A moment hierarchy for spins 1 on a fullerene cage of 12 pentagons and 7 hexagons

All 34 sites have spin s = 1. H = Σ J Sᵢ·Sⱼ over 51 bonds:
J = 1 on the path 1–2–…–34, 1–8, 1–34, 2–6, 3–33, 4–23, 5–13, 7–11, 9–29, 10–17, 12–16, 14–22, 15–19, 18–28, 20–27, 21–25, 24–32, 26–31, 30–34
It has 1.7×10¹⁶ states and 6 site symmetries. Enclose its ground-state energy E₀.

Bounds are rounded outwards (lower ones down, upper ones up). Gaps and percentages come from the printed bounds.

Luttinger–Tisza. As a matrix, J + diag(μ) ⪰ 0 for μ = 2.61 on {1,17,26}, 2.01 on {2,16,25}, 2.37 on {3,6,7,11,12,15,19,20,21,24,32,33}, 2.76 on {4,5,13,14,22,23}, 2.38 on {8,10,18,27,31,34}, 2.84 on {9,28,30} and 3 on {29}. Then H + ½Σ μSᵢ² is a sum of squares, and E₀ ≥ −½Σ μ s(s+1) = −½(3×2.61×2 + 3×2.01×2 + 12×2.37×2 + 6×2.76×2 + 6×2.38×2 + 3×2.84×2 + 3×2) ≥ −84.660. With s² instead, unentangled states have ⟨H⟩ ≥ −42.330.

Or split H into solvable pieces and their symmetry images, and add up the minima. S(A) sums the spins on the sites A:
  0.5 S₁·S(2,8,34) ≥ −0.5×1×(3 + 1) = −2; likewise S₁₇·S(10,16,18) and S₂₆·S(25,27,31)
  0.5 S₂·S(1,3,6) ≥ −0.5×1×(3 + 1) = −2; likewise S₁₆·S(12,15,17) and S₂₅·S(21,24,26)
  0.5 S₃·S(2,4,33) ≥ −0.5×1×(3 + 1) = −2 [6 images]
  0.5 S₄·S(3,5,23) ≥ −0.5×1×(3 + 1) = −2 [6 images]
  0.5 S₇·S(6,8,11) ≥ −0.5×1×(3 + 1) = −2 [6 images]
  0.5 S₈·S(1,7,9) ≥ −0.5×1×(3 + 1) = −2 [6 images]
  0.5 S₉·S(8,10,29) ≥ −0.5×1×(3 + 1) = −2; likewise S₂₈·S(18,27,29) and S₃₀·S(29,31,34)
  0.5 S₂₉·S(9,28,30) ≥ −0.5×1×(3 + 1) = −2
Pairs in several pieces get their full J: 2×0.5 = 1 on 1–2, 1–8, 2–3, 3–4, 3–33, 4–5, 4–23, 7–8, 7–11, 8–9, 9–29 (and pairs equivalent by symmetry). So E₀ ≥ −3×2 − 3×2 − 6×2 − 6×2 − 6×2 − 6×2 − 3×2 − 2 = −68. Luttinger–Tisza's optimum would make 0.5 S₂₉·S(9,28,30) ≈ −3.00, below its minimum.

Singlets on 1–34, 2–6, 3–33, 4–23, 5–13, 7–11, 8–9, 10–17, 12–16, 14–22, 15–19, 18–28, 20–27, 21–25, 24–32, 26–31, 29–30 give E₀ ≤ −17×2 = −34.

Matrix-product states of spin 0 keeping 10, 30, 100 and 300 multiplets (110 s) certify E₀ ≤ −51.296, −53.151, −54.381 and −54.830. From below, minimize ⟨H⟩ over moments that obey ⟨O†O⟩ ≥ 0 for O in a growing span of operators, and two commutator conditions that any ground state meets. Quadratics are Sᵢ·Sⱼ, Sᵢ×Sⱼ and the symmetric traceless tensors SᵢᵃSⱼᵇ (also with i = j). Gaps are relative to the best trial energy, −54.830:
  the identity and the 34 spins, which is Luttinger–Tisza with the best μ (104 moments, <0.1 s): E₀ ≥ −84.648, gap 54%
  + quadratics on the 51 bonds (1131 moments, 1 s): E₀ ≥ −59.383, gap 8.3%
  + ⟨[H, Sᵢ·Sⱼ×Sₖ]⟩ = 0 on connected sites, where it needs no new moments (1131 moments, 0.9 s): no equation qualifies yet, so no gain
  + ⟨[O†, [H, O]]⟩ ≥ 0 on bonds (1150 moments, 2 s): no gain at this precision
So −1.7466 ≤ E₀/34 ≤ −1.6126. Entanglement gains at least −42.33 + 54.83 = 12.5, and the enclosure's width, 4.553, is 36% of that.

The quadratics gain 25.265 in reaching −59.383. That bound falls to −64.643 (21% of the gain lost) without Sᵢ·Sⱼ, falls to −81.445 (87% of the gain lost) without Sᵢ×Sⱼ and barely changes without the tensors.

Uncertified mean ⟨Sᵢ·Sⱼ⟩ in the last relaxation (trial state in brackets), for 51 of the 561 pairs:
  distance 1: −1.110 (−1.028) on 3 pairs like 1–2, −1.207 (−1.155) on 6 pairs like 1–8, −1.083 (−0.918) on 6 pairs like 2–3, −1.164 (−1.108) on 6 pairs like 3–4, −1.211 (−1.113) on 6 pairs like 3–33, −1.149 (−1.105) on 3 pairs like 4–5, −1.296 (−1.227) on 3 pairs like 4–23
  distance 2: 0.327 (0.318) on 6 pairs like 1–3
  distance 3: −0.091 (−0.062) on 6 pairs like 1–4
  distance 4: 0.090 (0.169) on 6 pairs like 1–12
The pieces' gap of 24% arises as the trial state's unrounded correlations give 0.5 S₁·S(2,8,34) ≈ −1.67 against −2, 0.5 S₂·S(1,3,6) ≈ −1.43 against −2, 0.5 S₃·S(2,4,33) ≈ −1.57 against −2, 0.5 S₄·S(3,5,23) ≈ −1.72 against −2, 0.5 S₇·S(6,8,11) ≈ −1.56 against −2, 0.5 S₈·S(1,7,9) ≈ −1.56 against −2, 0.5 S₉·S(8,10,29) ≈ −1.76 against −2 and 0.5 S₂₉·S(9,28,30) ≈ −1.81 against −2.

With ⟨H⟩ at most the trial energy, quadratics and commutators certify that in any ground state ⟨Sᵢ·Sⱼ⟩, averaged over the 6 pairs like 2–3, is in [−1.535, 0.229], which leaves its sign open. Likewise S(S+1) ≤ 158.4, so the total spin is at most 12.